15 repelling beads joined by 14 springs into a star with arms of 2, 4, 4 and 4 springs

Classical beads a to o move in three dimensions. Each of the springs ab, bc, cd, de, ef, eh, el, fg, hi, ij, jk, lm, mn, no has the energy r²/2, and each of the 105 pairs of beads adds 1/r, r being their distance. Springs can cross. Enclose the lowest energy E₀.

Bounds are rounded outwards (lower ones down, upper ones up), the best c down, and energies in other dimensions up. Gaps come from the printed bounds.

For any w > 0, 1/r ≥ m(w) − wr²/2 with m = (3/2)w^(1/3), and equality at w = 1/r³. Giving each pair a weight w leaves Σ m(w) plus a quadratic form in the positions, with the matrix Ω = L − L(w), where L is the springs' graph Laplacian and L(w) that of the weights. So Ω ⪰ 0 proves E₀ ≥ Σ m(w).

Equal weights. The degrees are 1, 2, 2, 2, 4, 2, 1, 2, 2, 2, 1, 2, 2, 2, 1, and det(λ − L) = λ(λ − 1)²(λ³ − 6λ² + 9λ − 1)²(λ⁶ − 14λ⁵ + 73λ⁴ − 178λ³ + 206λ² − 100λ + 15). Its lowest nonzero root, 0.1206, must cover the eigenvalue 15w of L(w), so w = 0.00804 and E₀ ≥ 31.55.

Paths. There are 14, 16, 18, 18, 18, 12, 6, 3 pairs at graph distances D = 1, 2, 3, 4, 5, 6, 7, 8. Try w = c/D³. By Cauchy–Schwarz a pair's r² is at most D times the sum of r² along a shortest path, so it loads each spring there by c/D², shared equally among such paths. The loads, divided by c, are
de eh el: 1 + 4/4 + 7/9 + 9/16 + 10/25 + 7/36 + 4/49 + 2/64 = 4.0476
ef: 1 + 4/4 + 6/9 + 6/16 + 6/25 + 3/36 = 3.365
cd hi lm: 1 + 2/4 + 5/9 + 7/16 + 8/25 + 7/36 + 4/49 + 2/64 = 3.1204
bc ij mn: 1 + 2/4 + 2/9 + 4/16 + 6/25 + 5/36 + 4/49 + 2/64 = 2.464
fg: 1 + 1/4 + 3/9 + 3/16 + 3/25 + 3/36 = 1.9742
ab jk no: 1 + 1/4 + 1/9 + 1/16 + 3/25 + 3/36 + 2/49 + 2/64 = 1.699
Loads up to 1 keep Ω ⪰ 0, so c ≈ 0.2471. The unrounded c gives m ≈ 0.94122, 0.47061, 0.31374, 0.23531, 0.18824, 0.15687, 0.13446, 0.11765 and E₀ ≥ 37.02. Testing Ω directly allows c = 0.3517, for 41.64.

Free weights. E is convex in the Gram matrix of the beads, so its minimum in 14 dimensions is easy to find, and its unrounded distances give the best w, here rounded down.
pairs | D | r | w | m
ab jk no | 1 | 1.158 | 0.643 | 1.2947
bc ij mn | 1 | 1.349 | 0.407 | 1.1116
cd hi lm | 1 | 1.500 | 0.296 | 0.9997
de eh el | 1 | 1.730 | 0.193 | 0.8668
ef | 1 | 1.520 | 0.284 | 0.9860
fg | 1 | 1.214 | 0.559 | 1.2356
ac ik mo | 2 | 2.507 | 0.0634 | 0.5981
bd hj ln | 2 | 2.849 | 0.0432 | 0.5263
ce ei em | 2 | 3.229 | 0.0296 | 0.4640
df fh fl | 2 | 2.580 | 0.0582 | 0.5813
dh dl hl | 2 | 2.895 | 0.0411 | 0.5177
eg | 2 | 2.734 | 0.0489 | 0.5485
ad hk lo | 3 | 4.007 | 0.0155 | 0.3740
be ej en | 3 | 4.578 | 0.0104 | 0.3274
cf fi fm | 3 | 3.890 | 0.0169 | 0.3849
ch cl di dm hm il | 3 | 4.238 | 0.0131 | 0.3536
dg gh gl | 3 | 3.592 | 0.0215 | 0.4171
ae ek eo | 4 | 5.736 | 0.00529 | 0.2614
bf fj fn | 4 | 5.153 | 0.0073 | 0.2910
bh bl dj dn hn jl | 4 | 5.516 | 0.00595 | 0.2718
cg gi gm | 4 | 4.712 | 0.00955 | 0.3182
ci cm im | 4 | 5.425 | 0.00626 | 0.2764
af fk fo | 5 | 6.265 | 0.00406 | 0.2393
ah al dk do ho kl | 5 | 6.636 | 0.00342 | 0.2260
bg gj gn | 5 | 5.859 | 0.00497 | 0.2560
bi bm cj cn in jm | 5 | 6.605 | 0.00347 | 0.2271
ag gk go | 6 | 6.901 | 0.00304 | 0.2173
ai am ck co io km | 6 | 7.663 | 0.00222 | 0.1957
bj bn jn | 6 | 7.706 | 0.00218 | 0.1945
aj an bk bo jo kn | 7 | 8.707 | 0.00151 | 0.1721
ak ao ko | 8 | 9.665 | 0.0011 | 0.1548
Ω has the diagonal 0.249, 0.858, 1.127, 1.245, 2.952, 0.898, 0.275, 1.245, 1.127, 0.858, 0.249, 1.245, 1.127, 0.858, 0.249, and exact elimination finds only the positive pivots 0.249, 0.346, 0.384, 0.252, 0.863, 0.657, 0.002, 0.732, 0.599, 0.360, 0.0006, 0.262, 0.167, 0.01. So E₀ ≥ 43.465. Weights of 14 digits (0.03 s) give 43.489333, and with the best of 150 descents in 3D,
43.489333 ≤ E₀ ≤ 43.489334.

Relative to the upper bound, the gap is 27% with equal weights, 15% with paths, 4.3% with the best c and under 0.0001% with free weights. The relaxed optimum spans 3 dimensions (numerically), with Σx² = 95.3, 95.3, 18.1 along its principal axes. The best energies found in 1D (70.9101) and in 2D (43.9050) obey the same bound.